Stability against breakup of p π⁺ p̄ π⁻

Four point charges move in continuous three-dimensional space, with H = Σ pᵢ²/2mᵢ + Σᵢ<ⱼ qᵢqⱼ/rᵢⱼ and ħ = 1. Particles 1 to 4 are p, p̄, π⁺, π⁻, with charges +1, −1, +1, −1 and masses 8.88, 8.88, 1.321, 1.321 in muon masses, so that energies are in muonic hartree. Only Coulomb forces act, and nothing decays. E is the bottom of the spectrum, at zero total momentum. Labels such as 12 name groups of particles. Is there a bound state, and by how much?

All bounds are rounded outwards (lower ones down, upper ones up). Percentages come from the printed numbers and, except the first trial function's, are rounded down.

By the HVZ theorem the continuum starts at the lowest breakup into two fragments. A trial energy proves binding only against lower bounds on those. A fragment with no attraction counts as 0, and a pair with attraction −g/r and ν = 1/mᵢ + 1/mⱼ has −g²/(2ν). Triples are bounded below by a verified local energy (Barta) or by their pairs. Upper bounds come from Gaussians or from their own breakups. Rounded outwards:
12 (p p̄): g = 1, ν = 1/8.88 + 1/8.88, energy −2.22
14 (p π⁻), 23: g = 1, ν = 1/8.88 + 1/1.321, energy [−0.574968, −0.574967]
34 (π⁺ π⁻): g = 1, ν = 1/1.321 + 1/1.321, energy −0.33025
123 (p p̄ π⁺), 124: [−2.223080, −2.220000], not shown to be below its pair 12
134 (p π⁺ π⁻), 234: [−0.575960, −0.574967], not shown to be below its pair 14

The breakups, up to symmetry, are:
fragments | their charges | energy
12 + 34 | 0, 0 | −2.55025
123 + 4 | +1, −1 | [−2.223080, −2.220000]
14 + 23 | 0, 0 | [−1.149936, −1.149934]
134 + 2 | +1, −1 | [−0.575960, −0.574967]
13 + 24 | +2, −2 | 0
The lowest is 12 + 34.

A first trial function is exp(−Σ aᵢⱼrᵢⱼ²), with a₁₂ = 5.6, a₁₄ = a₂₃ = 0.0025, a₃₄ = 0.12 and the rest zero. Its kinetic energy is (3/2)Σaν ≈ (3/2)(5.6 × 0.2252 + 2 × 0.0025 × 0.8696 + 0.12 × 1.514) ≈ 2.171. Each ⟨1/r⟩ is √(8/(πΩ)), where Ω is the pair's resistance in a network of conductances aᵢⱼ: Ω₁₂ = 0.1785, Ω₁₃ = Ω₂₄ = 202.1, Ω₁₄ = Ω₂₃ = 202.1, Ω₃₄ = 8.247. The potential energy is −3.777 + 2 × 0.1123 − 2 × 0.1123 − 0.5557 ≈ −4.333. The total, about −2.162, is 15% short of −2.550250.

Sums of such Gaussians, symmetrized and with every aᵢⱼ locally optimized as a random search adds terms, under a growing cap on their widths, give in ball arithmetic the upper bounds U. Margins are relative, and rounded down.
Gaussians | U | margin below −2.550250 | seconds
1 | −2.1611 | −15.3% | 0.07
3 | −2.4842 | −2.59% | 0.3
8 | −2.5428 | −0.293% | 0.7
20 | −2.549482 | −0.0302% | 1.5
60 | −2.550109 | −0.00553% | 3.2
200 | −2.550185 | −0.00255% | 13
With one Gaussian, this search didn't improve on the function above.

The best U stays 6.5×10⁻⁵ above the fragments' upper bound, with ⟨r₁₃⟩ = 90 in the last trial state. So no binding is found, though these bounds don't exclude it. A separate splitting of H into triples gives E ≥ −2.5662, so the binding energy is at most 0.0160.